Ising network of five spins with a uniform cavity mode

With Pauli matrices X, Y, Z, and no cut-off on the quanta, whose energy is the unit,
H = h + a†a + gV(a + a†), g = 0.3,
h = 0.25(X₁ + X₂ + X₃ + X₄ + X₅) + 0.5(Z₁Z₂ + Z₁Z₄ + Z₂Z₃ + Z₂Z₄ + Z₂Z₅ + Z₃Z₄ + Z₄Z₅),
V = Z₁ + Z₂ + Z₃ + Z₄ + Z₅.
Enclose the lowest energy E.

Bounds are rounded outwards (lower ones down, upper ones up). Gaps come from the printed numbers.

h has the lowest level −2.6637. With |A|² = A†A, dropping |a + gV|² leaves h − 0.09V² ≥ −2.790, where
V² = 5 + 2(Z₁Z₂ + Z₁Z₃ + Z₁Z₄ + Z₁Z₅ + Z₂Z₃ + Z₂Z₄ + Z₂Z₅ + Z₃Z₄ + Z₃Z₅ + Z₄Z₅).
The bound ignores the commutators
C = [h, V] = −0.5i(Y₁ + Y₂ + Y₃ + Y₄ + Y₅),
D = [V, C] = −X₁ − X₂ − X₃ − X₄ − X₅,
C†C = 1.25 + 0.5(Y₁Y₂ + Y₁Y₃ + Y₁Y₄ + Y₁Y₅ + Y₂Y₃ + Y₂Y₄ + Y₂Y₅ + Y₃Y₄ + Y₃Y₅ + Y₄Y₅).

Eigenstates have ⟨[H, Va]⟩ = ⟨(C − V)a − gV²⟩ = 0. Adding cg times this and its adjoint turns the square into |a + g(1 − c)V − gcC|², and leaves h − g²[(1 + c²)V² − c(1 − c)D + c²C†C]. Its lowest level, a lower bound on E for any c, is at least −2.780 at c = 0.1, −2.777 at 0.15, −2.777 at 0.2, −2.779 at 0.25 and −2.784 at 0.3 (near the best of eleven values tried, 10 ms in all). For c = 0.2 the operator is
h − 0.0936V² + 0.0144D − 0.0036C†C = −0.4725 + 0.2356(X₁ + X₂ + X₃ + X₄ + X₅) − 0.0018(Y₁Y₂ + Y₁Y₃ + Y₁Y₄ + Y₁Y₅ + Y₂Y₃ + Y₂Y₄ + Y₂Y₅ + Y₃Y₄ + Y₃Y₅ + Y₄Y₅) + 0.3128(Z₁Z₂ + Z₁Z₄ + Z₂Z₃ + Z₂Z₄ + Z₂Z₅ + Z₃Z₄ + Z₄Z₅) − 0.1872(Z₁Z₃ + Z₁Z₅ + Z₃Z₅).

The adiabatic bound works with the coordinate q = (a + a†)/2 instead. The zero-point energy of an oscillator of frequency κ gives a†a ≥ (1 − κ²)q² − (1 − κ)/2, and what is left can be minimized at each q. The lowest level of h + 0.6qV is concave in q, so it lies above its chords, and its slope is at most 3 in size. At q = 0, ±0.25, …, ±1.75 it is at least −2.664, −2.809, −2.964, −3.129, −3.307, −3.51, −3.756, −4.064. With κ = 0.65 the worst piece is −2.634 − 0.66q + 0.5775q² − 0.175, at q ≈ 0.571, so E ≥ −2.998. A finer and wider grid gives −2.996 at κ = 0.7, and a coherent state at q = 0.3125 gives E ≤ −2.748.

Ritz gives −2.751 with 1 quantum, −2.7622 with 2 and −2.763583 with 4. From below, E ≥ x if every 32×32 pivot Fₙ = h + n − x − (n + 1)g²VFₙ₊₁⁻¹V is positive, where a completed square shows Fₙ ≥ n/2 for large n. With that and Ritz at 20 quanta, E is in [−2.7636022, −2.7636021] (40 ms). Relative to the shift from h's level (≈ 0.0999) the gaps are 26% (square), 13% (commutator) and 233% (adiabatic).

uncertified means | h | V² | D | C†C
lowest level at c = 0 | −2.65 | 1.60 | 1.68 | 1.40
at c = 0.2 | −2.65 | 1.55 | 1.59 | 1.39
Ritz state, with ⟨a†a⟩ ≈ 0.10 | −2.65 | 1.47 | 1.45 | 1.42

As g varies, with the lower bounds on the left:
g | square | commutator (c) | adiabatic (κ) | E | coherent state
0.075 | −2.671 | −2.671 (0.15) | −2.735 (0.93) | [−2.670, −2.669] | −2.665
0.15 | −2.693 | −2.691 (0.15) | −2.815 (0.85) | [−2.688, −2.687] | −2.681
0.225 | −2.732 | −2.725 (0.15) | −2.902 (0.75) | [−2.718, −2.717] | −2.707
0.3 | −2.790 | −2.777 (0.2) | −2.996 (0.7) | [−2.764, −2.763] | −2.748
0.45 | −3.059 | −3.018 (0.15) | −3.244 (0.35) | [−2.947, −2.946] | −2.878
0.6 | −5.622 | −5.619 (0.02) | −6.073 (0.05) | [−5.583, −5.582] | −5.574